Temple's bound for the bare nuclei of H₂S with one electron, SH₂¹⁷⁺

Nuclei 1–3, of charges 1, 16, 1, are fixed in the xy plane with R₁₂ = 2.5, R₂₃ = 2.5 and an angle of 150° at 2, which the x axis bisects. An electron in ℝ³, at distances r₁, r₂, r₃ from them, has H = −½Δ − 1/r₁ − 16/r₂ − 1/r₃ in atomic units. We enclose its ground energy E from a trial function's mean ⟨H⟩ and variance σ².

Bounds are rounded outwards (lower ones down, upper ones up), and gaps come from the printed numbers. Each basis's ⟨H⟩ and Eckart's numerator are rounded up, and ρ and Eckart's denominator down.

The point group C₂v makes the sites within {1,3} equivalent. The distances, which the sums use unrounded, are
site | to 1 | to 2 | to 3 | others' charge/distance, summed | ⟨H⟩ in its 1s orbital
1 | 0 | 2.5 | 4.83 | 6.61 | −6.96
2 | 2.5 | 0 | 2.5 | 0.800 | −129

The ground state has no node, so the group leaves it unchanged, and all trial functions below are invariant too. If ρ is at most the next level of that symmetry, then ⟨(H−E)(H−ρ)⟩ ≥ 0, so E ≥ ⟨H⟩ − σ²/(ρ − ⟨H⟩) once ⟨H⟩ < ρ. Birman–Schwinger with N Sturmian shells on each of the 3 sites and a bounded tail certifies these floors under the first three such levels:
N | lowest | second | third | time
2 | −139 | −37.6 | −37.6 | 10 ms
4 | −135 | −35.3 | −35.3 | 10 ms
6 | −133 | −34.4 | −34.4 | 20 ms
8 | −132 | −33.9 | −33.9 | 50 ms
12 | −131 | −33.4 | −33.3 | 0.3 s
17 | −129.8 | −33.12 | −32.99 | 3.5 s
So take ρ = −33.2.

As a first trial function u, add up
3e^(−25r₂²) + 10e^(−120r₂²) + 8e^(−800r₂²).
With T = −½Δ and V = T − H, normalized u has ⟨T⟩ = 116.0, ⟨V⟩ = 243.3, ‖Tu‖² = 53281, 2⟨Tu,Vu⟩ = 137561 and ⟨V²⟩ = 114382. So ⟨H⟩ is in [−127.4, −127.3] and σ² = ‖Hu‖² − ⟨H⟩² ≈ 53281 − 137561 + 114382 − 16223, from unrounded integrals, is at most 13879, which gives E ≥ −127.4 − 13879/94.1 ≥ −275.

Now give each site Gaussians with exponents 6×2.5ʲ, j = 0–31 for s, 1–10 for p, 1–6 for d and 2–4 for f, and keep their combinations of that symmetry; the interval integrals take 0.9 s. Temple uses the Ritz vector, and Lehmann's bound is Temple's maximized over the basis, which grows in j or in angular momentum, whichever gives the smaller σ². The split is the percentage of σ² within 0.008 of a site, from 0.008 to 0.08, and beyond 0.08 (uncertified).
basis | size | ⟨H⟩ | σ² ≤ | split | Temple | Lehmann | its gap/(−E)
s, j≤3 | 8 | −117.0 | 16398 | 41/52/7 | −313 | −134 | 13%
s, j≤6 | 14 | −128.45 | 12055 | 88/12/<1 | −255.1 | −133.1 | 3.6%
s, j≤10 | 22 | −128.79 | 2410 | 100/<1/<1 | −154.1 | −132.6 | 3.0%
s, j≤15 | 32 | −128.79 | 253 | 100/<1/<1 | −131.5 | −130.5 | 1.3%
s, j≤20 | 42 | −128.799 | 25.9 | 99/<1/1 | −129.07 | −129.06 | 0.20%
s, j≤25 | 52 | −128.7997 | 2.79 | 93/1/6 | −128.829 | −128.829 | 0.023%
s, j≤31 | 64 | −128.79978 | 0.366 | 48/9/43 | −128.8037 | −128.8035 | 0.0029%
sp, j≤31 | 94 | −128.79978 | 0.366 | 48/9/43 | −128.8037 | −128.8035 | 0.0029%
spd, j≤31 | 124 | −128.79978 | 0.366 | 48/9/43 | −128.8037 | −128.8035 | 0.0029%
spdf, j≤31 | 142 | −128.79978 | 0.366 | 48/9/43 | −128.8037 | −128.8035 | 0.0029%
In the last row Temple's bound is 0.366/95.6 ≈ 0.0038 under ⟨H⟩, and beats the Sturmian floor −129.8.

Raising the top exponent from 5.6×10⁶ to 5.5×10⁸ divides σ² by 9.8 and lifts Temple's bound by 2.4, while the unrounded ⟨H⟩ moves by 2×10⁻⁶. In the row s, j≤3, Lehmann's vector cuts Temple's error, measured from −128.79978, 35-fold although only 13% of it is the wanted state; 87% is the last row's second Ritz state, at −32.7.

Leaving out some of the 142 functions moves the two unrounded bounds as follows:
left out | ⟨H⟩ rises by | Lehmann falls by
j>10 | 0.0016 | 3.7
exponents up to 15 | 0.20 | 0.043
p | 2.4×10⁻⁷ | 4.5×10⁻⁸
d | <10⁻⁸ | <10⁻⁸
f | <10⁻⁸ | <10⁻⁸
those on {1,3} | <10⁻⁸ | <10⁻⁸
those on {2} | 126 | no bound is left

With ρ = −37.6 from N = 2, Temple's last gap would be 0.0040 in place of 0.0038. Lehmann's method can't use the third floor, −33.0, as the second Ritz value, −32.67, isn't clearly under it. By Eckart's inequality, at most (⟨H⟩ − E)/(ρ − E) ≤ 0.0038/95.6 ≤ 4.0×10⁻⁵ of the last Ritz vector's squared norm lies outside the true state. Altogether −128.8035 ≤ E ≤ −128.79978.